One proton and two neutrons in the 0g9/2 shell with a delta force: bounds on the lowest T = 1/2 level

One proton and two neutrons occupy one j = 9/2 orbit, a finite basis of 20 states, as in the simplest model of ⁸³Nb on a ⁸⁰Zr core. In MeV,
H = −2 n₀ − 1.03 n₁ − 0.48 n₂ − 0.45 n₃ − 0.25 n₄ − 0.36 n₅ − 0.15 n₆ − 0.4 n₇ − 0.08 n₈ − 0.73 n₉,
where n_J counts the pairs of angular momentum J = 0, …, 9 (isospin 1 for even J, 0 for odd). The pair energies are those of an attractive contact force, scaled and rounded. Bound E, the lowest of the 25 levels with isospin T = 1/2 and any total spin I.

After allowing for any numerical error, bounds are rounded outwards (lower ones down, upper ones up), and the certificate's collected terms down. Gaps and percentages come from the printed numbers.

⟨H⟩ depends only on the mean n_J ≥ 0, so minimizing it under any conditions that every state obeys bounds E from below. There are 3·2/2 = 3 pairs, so E ≥ 3·(−2) = −6. Written as a sum over pairs, T² fixes Y = n₀ + n₂ + n₄ + n₆ + n₈ at T(T + 1)/2 + 3·3·1/8 = 3/2. These sum rules give −4.55, at n₀ = 3/2 and n₁ = 3/2.

The square of the rank-k multipole operator (k = 1, …, 9) can't be negative. Recoupled into pairs, it is G_k = 3 + 2 Σ R_k(J) n_J ≥ 0, with R_k(J) = −10(−1)^J{9/2 9/2 J; 9/2 9/2 k} (a 6j symbol). The isovector one (k ≥ 1) is G′_k = 9 + 2 (Σ_(J even) − 3 Σ_(J odd)) R_k(J) n_J ≥ 0. The SO(5) quasi-spin Casimir gives n₀ = [(3 − v)(23 − v)/4 + t(t + 1) − 3/4]/10 at seniority v and reduced isospin t. State counting allows (v, t) = (1, 1/2) and (3, 1/2), with n₀ = 11/10 and 0, so n₀ ≤ 11/10.

Of these 19 inequalities the minimum violates five. Each step imposes the violated one that raises the bound most. Only the closest runners-up are named, and bounds come from the unrounded minima.
1. Imposing n₀ ≤ 11/10 gives E ≥ −3.94, at n₀ = 11/10, n₁ = 3/2 and n₂ = 2/5. In its place, G₅ (which was −1.2) would give −4.14, G₃ (which was −2.3) would give −4.23 and G₁ (which was −2.9) would give −4.31.
2. G₃ = 3 − (6006 n₀ + 4550 n₁ + 2093 n₂ − 555 n₃ − 2429 n₄ − 2709 n₅ − 1120 n₆ + 1568 n₇ + 2940 n₈ − 1764 n₉)/3003 is −1.75 there. Imposing G₃ ≥ 0 gives E ≥ −3.69, at n₀ = 11/10, n₁ ≈ 0.667, n₂ = 2/5 and n₉ ≈ 0.833. In its place, G₁ (which was −2.8) would give −3.71, G′₉ (which was −1.0) would give −3.88 and G₅ (which was −0.15) would give −3.89.
Now all 19 hold. For a certificate, subtract the conditions with rounded multipliers, collect terms, and give all 3 pairs the lowest coefficient:
H ≥ H − 1.33 (11/10 − n₀) − 0.143 G₃ − 0.433 (Y − 3/2)
≥ −1.243 − 0.817 n₀ − 0.814 n₁ − 0.814 n₂ − 0.477 n₃ − 0.799 n₄ − 0.489 n₅ − 0.637 n₆ − 0.326 n₇ − 0.373 n₈ − 0.814 n₉
≥ −1.243 − 3·0.817 ≥ −3.70. The unrounded certificate, which isn't printed, proves the stronger −3.69.
Leaving out one group at a time, the linear program falls to −4.14 without seniority and to −3.88 without the odd-rank G_k, and can spare the G′_k or the even-rank G_k.

Trial states in this sector bound E from above. The one of seniority 1, with n_J ≈ 1.10, 0.08, 0.05, 0.19, 0.08, 0.30, 0.12, 0.41, 0.15, 0.52, gives E ≤ −3.09. The best T = 1/2 vector in 35 determinants (10 ms), with n_J ≈ 1.04, 0.20, 0.20, 0.14, 0.12, 0.17, 0.08, 0.25, 0.06, 0.74, gives E ≤ −3.18. The best vector's excess of 0.52 MeV over −3.70 comes from the certificate's terms (multiplier times value in the unrounded state), led by 0.143·1.04 for G₃ (29%), 0.491·0.251 for n₇ (24%), 1.33·0.0625 for (11/10 − n₀) (16%), 0.328·0.168 for n₅ (11%) and 0.34·0.143 for n₃ (9%). The other 11% is rounding and smaller terms.

For O of the form a†a†a† (T1) or a†a†a (T2), the three-body terms of O†O + OO† ≥ 0 cancel, which leaves 49 matrix conditions on the n_J, of size ≤ 10. Step 2 violates five, above all T2 at rank 3/2 and isospin 1/2. That one implies −48 n₀ − 42 n₁ + 11 n₂ + 92 n₃ + 106 n₄ + 92 n₅ + 76 n₆ + 18 n₇ − 11 n₈ + 78 n₉ ≥ 0, where step 2 has −11, and this cut alone gives −3.67. With all 49, a minimum (uncertified) has n_J ≈ 1.10, 0.65, 0.29, 0.00, 0.11, 0.00, 0.00, 0.00, 0.00, 0.85.
conditions | E ≥ | gap | time
sum rules | −4.55 | 67% | <1 ms
linear program | −3.69 | 25% | 2 ms
+ T1 | −3.69 | 25% | 40 ms
+ T2 | −3.66 | 24% | 70 ms
Gaps to the upper bound are shares of the 2.03 MeV of binding below −1.15, the mean energy of all T = 1/2 states. So −3.66 ≤ E ≤ −3.18 MeV, with the lower bound from the T2 row, whose own certificate isn't printed.

With one proton, other numbers of neutrons and the least isospin that each allows, the two lower bounds and the upper one are:
neutrons | levels | linear program | + T1, T2 | E ≤
1 | 5 | −1.03 | −1.03 | −1.02
2 | 25 | −3.69 | −3.66 | −3.18
3 | 70 | −4.81 | −4.69 | −3.76
4 | 126 | −6.94 | −6.82 | −5.92
The second difference E(1) + E(3) − 2E(2) is therefore between 0.64 and 2.54 MeV. So E(2) lies below the mean of its neighbours.